Weighted cluster bounds for the infinite-U Hubbard model on the stacked square-octagon lattice at n = 1/4

Spin-½ electrons move on an infinite three-dimensional lattice with sites A, B, C and D in each cell, and the operators c are projected so that no site is doubly occupied. Each cell's bonds, with the far end's cell offset in brackets, are of three types:
  α (in squares): A–B, A–D, B–C, C–D, with t = 1
  β (between squares): A–C(1,0,0), B–D(0,1,0), with t = 1
  γ (between layers): A–A(0,0,1), B–B(0,0,1), C–C(0,0,1), D–D(0,0,1), with t = 0.25
Each site has five bonds.

  H = −Σ_bonds t T_ij,

with T_ij = Σ_σ (c†_iσ c_jσ + h.c.) and n_i = n_i↑ + n_i↓. There are n = 1/4 electrons per site, or 1 per cell, and e is the ground-state energy per site. How well do clusters of 2 to 10 sites bound e from below?

Bounds are rounded outwards (lower ones down, upper ones up), and a tiny safety margin can shift even round values. Unless stated otherwise, gaps and percentages come from the printed numbers.

Single bonds. Sharing each site's terms equally among its bonds writes H − μ Σ n_i, with μ = −5, as a sum of two-site operators h.
  α, 4 per cell: h = −T_12 + (n_1 + n_2). With N = 0 to 2 electrons the lowest levels are 0, 0 and 2.
  β, 2 per cell: the same h as α.
  γ, 4 per cell: h = −0.25 T_12 + (n_1 + n_2). The levels are 0, 0.75 and 2.
A cell has ⟨Σ n_i⟩ = 1, so e ≥ [4 × (0) + 2 × (0) + 4 × (0) − 5]/4 = −1.2500.

Upper bounds come from trial states. Uncorrelated sites, filled at random, have energy 0. A Fermi sea with one fixed spin direction on each site (a net spin of 0.12 per site) gives e ≤ −0.5807. Separate rods holding 11/20 of the bonds, in matrix-product states of bond dimension 50, give e ≤ −0.5666. A gap is the distance from a lower bound to −0.5807, relative to the energy 0.5807 gained over the uncorrelated sites.

Anderson's clusters. Averaging a ground state over the lattice's symmetries keeps its energy and gives equivalent terms equal means. All sites are equivalent. So if a cluster operator h has the same total coefficient, for each type of term, as one cell of H − μ Σ n_i, then 4e − μ = ⟨h⟩, which is at least the lowest level λ of h over all sectors of particle number and Sᶻ. Each bound has its own best μ, and a cluster's means refer to a mixture of the lowest states of h with the right density. Several clusters (I, II, …) may share h, and then their λ add. In equal sharing, each of them counts once for every symmetric copy that it has per cell. The table gives the lower bound on e when each total is shared equally, and when the shares are optimized. Sites are named by position, so B100 is site B of cell (1,0,0).
row | sites | shape | bonds | largest sector | equal weights | optimized | gap | seconds
(a) | A000 B000 D010; A000 B000 A001 | path; path | 1α 1β; 1α 1γ | 6 | −1.0460 | −0.8751 | 51% | <0.1
(b) | A000 B000 A001 C100 | star | 1α 1β 1γ | 12 | −1.1457 | −0.8751 | 51% | <0.1
(c) | A000 B000 A001 B001 D010 | 4-ring, one dangling site | 2α 1β 2γ | 30 | −0.8751 | −0.8314 | 43% | <0.1
(d) | A000 B000 C000 B001 D010 | star | 2α 1β 1γ | 30 | −0.9469 | −0.8083 | 39% | <0.1
(e) | A000 B000 C000 D000 A001 C100 | 4-ring, two dangling sites | 4α 1β 1γ | 90 | −0.8697 | −0.7824 | 35% | 0.1
(f) | A000 A001 B001 D001 A002 C101 | star | 2α 1β 2γ | 90 | −0.9673 | −0.7969 | 37% | <0.1
(g) | A000 B000 C000 D000 A001 B001 D010 | two 4-rings, one dangling site | 5α 1β 2γ | 210 | −0.8577 | −0.7788 | 34% | 0.3
(h) | A000 A001 B001 C001 D001 A002 C101 | 4-ring, three dangling sites | 4α 1β 2γ | 210 | −0.9326 | −0.7748 | 33% | 0.2
(i) | A000 B000 C000 D000 A001 B001 C001 D010 | three 4-rings, one dangling site | 6α 1β 3γ | 560 | −0.8737 | −0.7782 | 34% | 0.5
(j) | A000 B000 A001 B001 C001 D001 A002 C101 | two 4-rings, two dangling sites | 5α 1β 3γ | 560 | −0.9150 | −0.7746 | 33% | 0.6
(k) | A000 B000 C000 D000 A001 B001 C001 D001 D010 | six 4-rings, one dangling site | 8α 1β 4γ | 1680 | −0.8715 | −0.7610 | 31% | 1
(l) | A000 B000 A001 B001 C001 D001 A002 B002 D011 | three 4-rings, one dangling site | 6α 1β 4γ | 1680 | −0.8804 | −0.7641 | 32% | 2
(m) | A000 B000 C000 D000 A001 B001 C001 D001 D010 D011 | seven 4-rings | 8α 2β 5γ | 4200 | −0.7747 | −0.7370 | 27% | 3
(n) | A000 B000 A001 B001 C001 D001 A002 B002 D011 C101 | three 4-rings, two dangling sites | 6α 2β 4γ | 4200 | −0.8056 | −0.7372 | 27% | 3
With equal weights (b), (f), (h), (i), (j), (k) and (l) each lose to some smaller cluster. Optimized, (k) with 9 sites beats every equal-weight row. At equal size, optimized (d) beats (c), (h) beats (g) and (j) beats (i) despite having fewer bonds.

Number the sites as listed, from 1. Row (a) has bonds α 12, β 23 in I and α 12, γ 13 in II. Its optimized weights, at μ = −3.5, round to
  h on I = −0.93 T_12 − 2 T_23 + 0.93 n_1 + 2.93 n_2 + 2 n_3.
  h on II = −3.07 T_12 − T_13 + 4.07 n_1 + 3.07 n_2 + n_3.
With 0, 1, 2, … electrons the lowest levels are about 0.000, 0.000, 1.20, 5.86 on I; 0.000, 0.000, 1.36, 8.14 on II. The proved minima give e ≥ [−0.0001 − 0.0001 − 3.5]/4 ≥ −0.8751.

Row (d) has bonds α 12 23, β 25, γ 24. Its optimized weights, at μ = −2.01, round to
  h = −4(T_12 + T_23)/2 − 2 T_25 − T_24 + 1.82(n_1 + n_3)/2 + 5.1 n_2 + 0.21 n_4 + 0.91 n_5.
The levels are about 0.00, −1.223, −1.223, −0.49, 0.88, 8.04. The proved minimum gives e ≥ [−1.2232 − 2.01]/4 = −0.8083.

Row (e) has bonds α 12 14 23 34, β 16, γ 15. Its optimized weights, at μ = −2.26, round to
  h = −2.81(T_12 + T_14)/2 − 1.19(T_23 + T_34)/2 − 2 T_16 − T_15 + 4.2 n_1 + 2.32(n_2 + n_4)/2 + 0.74 n_3 + 0.48 n_5 + 1.3 n_6.
The levels are about 0.00, −0.869, −0.870, −0.18, 1.11, 2.99, 9.04. The proved minimum gives e ≥ [−0.8696 − 2.26]/4 = −0.7824.

Row (k) has bonds α 12 14 23 34 56 58 67 78, β 29, γ 15 26 37 48. In its certificate, at μ = −1.72, h is the sum over rows of the coefficient times the average of the operators.
operators | equal share | mean at equal shares (uncertified) | optimized coefficient, rounded
T_ij on α bonds, total −4:
  T_12, T_23 | 1/4 | 0.28 | −2.17
  T_14, T_34 | 1/4 | 0.29 | −1.16
  T_56, T_67 | 1/4 | 0.39 | −0.35
  T_58, T_78 | 1/4 | 0.43 | −0.32
T_ij on γ bonds, total −1:
  T_15, T_37 | 1/2 | 0.28 | −0.46
  T_26 | 1/4 | 0.19 | −0.35
  T_48 | 1/4 | 0.34 | −0.19
n_i, total 6.88:
  n_1, n_3 | 2/9 | 0.14 | 1.68
  n_2 | 1/9 | 0.49 | 3.12
  n_4 | 1/9 | 0.18 | 0.52
  n_5, n_7 | 2/9 | 0.22 | 0.14
  n_6 | 1/9 | 0.20 | 0.1
  n_8 | 1/9 | 0.23 | 0.08
  n_9 | 1/9 | 0.44 | 1.24
The terms that leave no choice add −2 T_29.
The levels are about 0.00, −0.91, −1.324, −1.324, −1.21, −1.05, −0.63, 0.42, 2.02, 6.88. The proved minimum gives e ≥ [−1.3241 − 1.72]/4 ≥ −0.7611. A separate certificate, not shown, has less rounded coefficients, and its own minimum over all particle numbers gives −0.7610. Equal weights let ⟨n_2⟩ exceed ⟨n_1⟩ by 0.35, and the optimum brings both to about 0.25.

Reweighting (k) gains 0.1105, or 38% of its gap at equal weights. By the unrounded bounds of separate runs, reweighting only n_i gives 92% of that gain and only T_ij gives 8%.

The gap 0.1803 of (k) splits among the terms of H by the difference of their uncertified means:
term | coefficient per site | mean in the bound | in the best trial state | part of the gap
T_ij on α bonds | −1 | 0.4375 | 0.4079 | 0.0296
T_ij on β bonds | −0.5 | 0.4860 | 0.3240 | 0.0810
T_ij on γ bonds | −0.25 | 0.3219 | 0.0435 | 0.0696
These approximate parts add up to 0.1802.

Result: −0.7370 ≤ e ≤ −0.5807, a gap of 27%. The lower bound comes from row (m), by a separate certificate that is not shown.